Choosing moments to bound the energy of a seven-site cluster with 13 bonds in the Hubbard model

The seven sites have one orbital each, and the 13 bonds are 1–2–3–4–5–6, 1–3, 1–4, 1–5, 2–4, 2–5, 3–5, 4–6 and 5–7. The Hamiltonian is H = −t Σ hᵢⱼ + U Σ nᵢ↑nᵢ↓, where hᵢⱼ = Σσ (c†ᵢσ cⱼσ + h.c.) hops along a bond. Here t = −1 and U = 12, so energies are in units of |t|.

E₀ is the lowest energy of this finite lattice model with six electrons. Which of 10 families of constraints raise a lower bound on it most cheaply?

Bounds are rounded outwards (lower ones down, upper ones up), and in the table of candidates, shares between 1.5% and 2% are rounded down. Unless stated otherwise, gaps and percentages come from the printed numbers.

The one-electron levels are −1.927, −1.287, −1 (twice), 0.278, 0.682 and 4.253, so six free electrons leave an open shell, with two in the two orbitals at −1, at a total of −8.43. With the interaction, the best determinant found, with Sᶻ = 1, gives E₀ ≤ −4.45574, and a Lanczos vector of spin 1 over 1225 determinants gives E₀ ≤ −4.69686. Their difference, 0.24112, serves as the correlation energy.

A ground state makes the matrix ⟨A†B⟩ positive semidefinite for A, B in any list of operators, and has ⟨A†(Σnᵢ − 6)⟩ = 0, so the least ⟨H⟩ under these conditions is a lower bound. The first list has 1, cᵢσ, nᵢ, nᵢ↑nᵢ↓, cᵢ↑cᵢ↓, the spins Sᵢ and their adjoints. Averaging over spin rotations and the six permutations of the sites that preserve H leaves 86 unknown moments, and the bound is −8.25699. No state has the optimal moments found. They make site 5 empty, single and double with probabilities p₀ = 0.000, p₁ = 1.000 and p₂ = 0.000, for which Cauchy–Schwarz limits √(⟨h₁₅⟩² + ⟨h₂₅⟩² + ⟨h₃₅⟩² + ⟨h₄₅⟩² + ⟨h₅₆⟩² + ⟨h₅₇⟩²) to √(8p₁)(√p₀ + √p₂) = 0.00, yet they have √(0.439² + 0.439² + 0.439² + 0.278² + 0.848² + 1.440²) = 1.86.

At site 1 the equations of motion are
  [c₁↑, H] = c₂↑ + c₃↑ + c₄↑ + c₅↑ + 12n₁↓c₁↑,
  [n₁↓c₁↑, H] = 12n₁↓c₁↑ + (n₁↓c₂↑ − S⁻₁c₂↓ + c†₂↓c₁↑c₁↓) + (n₁↓c₃↑ − S⁻₁c₃↓ + c†₃↓c₁↑c₁↓) + (n₁↓c₄↑ − S⁻₁c₄↓ + c†₄↓c₁↑c₁↓) + (n₁↓c₅↑ − S⁻₁c₅↓ + c†₅↓c₁↑c₁↓).
They suggest some of these 10 candidates, each taken together with adjoints, spin-rotated images and i ↔ j:
- Hubbard operators: nᵢ↓cᵢ↑ on the 7 sites
- hops: Σσ c†ᵢσ cⱼσ on the 13 bonds
- singlet pairs: cᵢ↑cⱼ↓ − cᵢ↓cⱼ↑ on the 13 bonds
- spin-dressed electrons: Sᶻᵢcⱼ↑ + S⁻ᵢcⱼ↓ on the 13 bonds
- pair-dressed holes: c†ⱼ↓cᵢ↑cᵢ↓ on the 13 bonds
- electron triples: cᵢ↑cᵢ↓cⱼ↑ on the 13 bonds
- spin-dressed Hubbard operators: Sᶻᵢ(nⱼ↓ − ½)cⱼ↑ + S⁻ᵢ(nⱼ↑ − ½)cⱼ↓ on the 13 bonds
- distant spin dressings: Sᶻᵢcₖ↑ + S⁻ᵢcₖ↓ on the 8 pairs i, k two bonds apart
- distant pairs: cᵢσ cₖσ′ on the 8 pairs i, k two bonds apart
- three-site operators: the spin-½ parts of c†cc, one factor per site, on the 22 connected triples

Each round tries every candidate left. The table gives the share of the remaining gap that it closes, and in brackets the moments that it adds. Of those that close at least 2% and a third of the round's largest share, the best per added moment is kept. A row ends when its family is kept. We stop after six rounds. Figures for sets whose bounds aren't printed use unrounded values.

candidate | round 1 | round 2 | round 3 | round 4 | round 5 | round 6
Hubbard operators | 66% (32)
hops | 27% (111) | 0% (98) | 5% (76) | 24% (76)
singlet pairs | 33% (65) | 0% (52) | 0% (52) | 1.7% (52) | 3% (21) | 5% (21)
spin-dressed electrons | 0% (145) | 82% (151)
pair-dressed holes | 33% (125) | 4% (157) | 21% (198) | 8% (283) | 9% (251) | 19% (290)
electron triples | 0% (144) | 21% (130) | 4% (114) | 9% (114) | 7% (87) | 14% (87)
spin-dressed Hubbard operators | 0% (165) | 56% (151) | 62% (195)
distant spin dressings | 0% (69) | 10% (79) | 21% (143) | 39% (237) | 45% (223)
distant pairs | 1% (40) | 0% (32) | 1.8% (32) | 5% (32) | 4% (23) | 1% (16)
three-site operators | 0% (811) | 8% (973) | 42% (1032) | 35% (1401) | 36% (1329) | 55% (1410)

round | added | moments | largest block | seconds for the kept set | E₀ ≥ | gap/correlation energy
1 | Hubbard operators | 118 | 12 | 0.04 | −5.89333 | 496%
2 | spin-dressed electrons | 269 | 31 | 0.1 | −4.91692 | 91%
3 | spin-dressed Hubbard operators | 464 | 50 | 0.2 | −4.78125 | 35%
4 | hops | 540 | 50 | 0.3 | −4.76086 | 27%
5 | distant spin dressings | 763 | 62 | 0.8 | −4.73233 | 15%
6 | pair-dressed holes | 1053 | 81 | 1.8 | −4.72550 | 12%

The spin-dressed electrons work together with the Hubbard operators: they raise the bound by under 0.001 in round 1, but by 0.97641 in round 2. Once the spin-dressed electrons are in, the gain from spin-dressed Hubbard operators falls from 0.672 to 0.13567. Leaving one family out of the final set multiplies its gap by 13 (Hubbard operators), 13 (spin-dressed electrons), 4.4 (spin-dressed Hubbard operators), 1.57 (hops), 2.0 (distant spin dressings) and 1.24 (pair-dressed holes).

Here are some uncertified moments of the optima found, beside the symmetry-averaged trial state's. Spin correlations are left out where the energy needn't fix them yet.

moment | round 1 | round 2 | round 6 | trial state
⟨n₁⟩ | 0.864 | 0.828 | 0.816 | 0.812
⟨n₄⟩ | 0.875 | 0.826 | 0.821 | 0.820
⟨n₅⟩ | 0.804 | 0.824 | 0.827 | 0.828
⟨n₆⟩ | 0.827 | 0.914 | 0.940 | 0.947
⟨n₇⟩ | 0.902 | 0.952 | 0.965 | 0.969
⟨n₁↑n₁↓⟩ | 0.002 | 0.002 | 0.001 | 0.001
⟨n₄↑n₄↓⟩ | 0.005 | 0.009 | 0.010 | 0.010
⟨n₅↑n₅↓⟩ | 0.007 | 0.019 | 0.020 | 0.020
⟨n₆↑n₆↓⟩ | 0.009 | 0.009 | 0.008 | 0.008
⟨n₇↑n₇↓⟩ | 0.007 | 0.008 | 0.007 | 0.007
⟨h₁₂⟩ | −0.552 | −0.391 | −0.372 | −0.377
⟨h₁₄⟩ | −0.407 | −0.391 | −0.394 | −0.393
⟨h₁₅⟩ | −0.296 | −0.384 | −0.400 | −0.401
⟨h₄₅⟩ | −0.383 | −0.367 | −0.372 | −0.379
⟨h₄₆⟩ | −0.624 | −0.516 | −0.463 | −0.442
⟨S₁·S₂⟩ | – | 0.103 | 0.153 | 0.155
⟨S₁·S₄⟩ | – | 0.090 | 0.126 | 0.132
⟨S₁·S₅⟩ | – | 0.062 | 0.094 | 0.105
⟨S₄·S₅⟩ | – | 0.090 | 0.119 | 0.125

The mean occupations per one-electron orbital, each rounded on its own, are:

level | round 1 | round 2 | round 6 | trial state
−1.927 | 1.454 | 1.416 | 1.373 | 1.356
−1.287 | 1.224 | 1.222 | 1.195 | 1.185
−1.000 | 1.139 | 1.024 | 1.002 | 1.000
0.278 | 0.851 | 0.773 | 0.792 | 0.808
0.682 | 0.191 | 0.471 | 0.574 | 0.592
4.253 | 0.0005 | 0.071 | 0.063 | 0.059

With the multipliers checked in interval arithmetic, the families kept give −4.72550 ≤ E₀ ≤ −4.69686. For other values of U, here is the bracket with the first list and Hubbard operators, and the share of it that one more family closes.

U | −8 | −2 | 1 | 2 | 4 | 8 | 16
E₀ ≤ | −27.307 | −12.381 | −7.434 | −6.674 | −5.728 | −4.974 | −4.556
E₀ ≥ | −28.237 | −12.769 | −7.676 | −7.157 | −6.548 | −6.081 | −5.793
hops | 0% | 0% | 0% | 0% | 0% | 0% | 0%
singlet pairs | 0% | 0% | 0% | 0% | 0% | 0% | 0%
spin-dressed electrons | 31% | 49% | 86% | 79% | 75% | 79% | 83%
pair-dressed holes | 32% | 28% | 12% | 7% | 8% | 7% | 3%
electron triples | 0% | 0% | 0% | 0% | 1% | 11% | 27%
spin-dressed Hubbard operators | 20% | 18% | 40% | 31% | 35% | 47% | 62%
distant spin dressings | 1% | 2% | 13% | 7% | 8% | 11% | 9%
distant pairs | 0% | 0% | 0% | 0% | 0% | 0% | 0%
three-site operators | 20% | 30% | 25% | 16% | 13% | 10% | 7%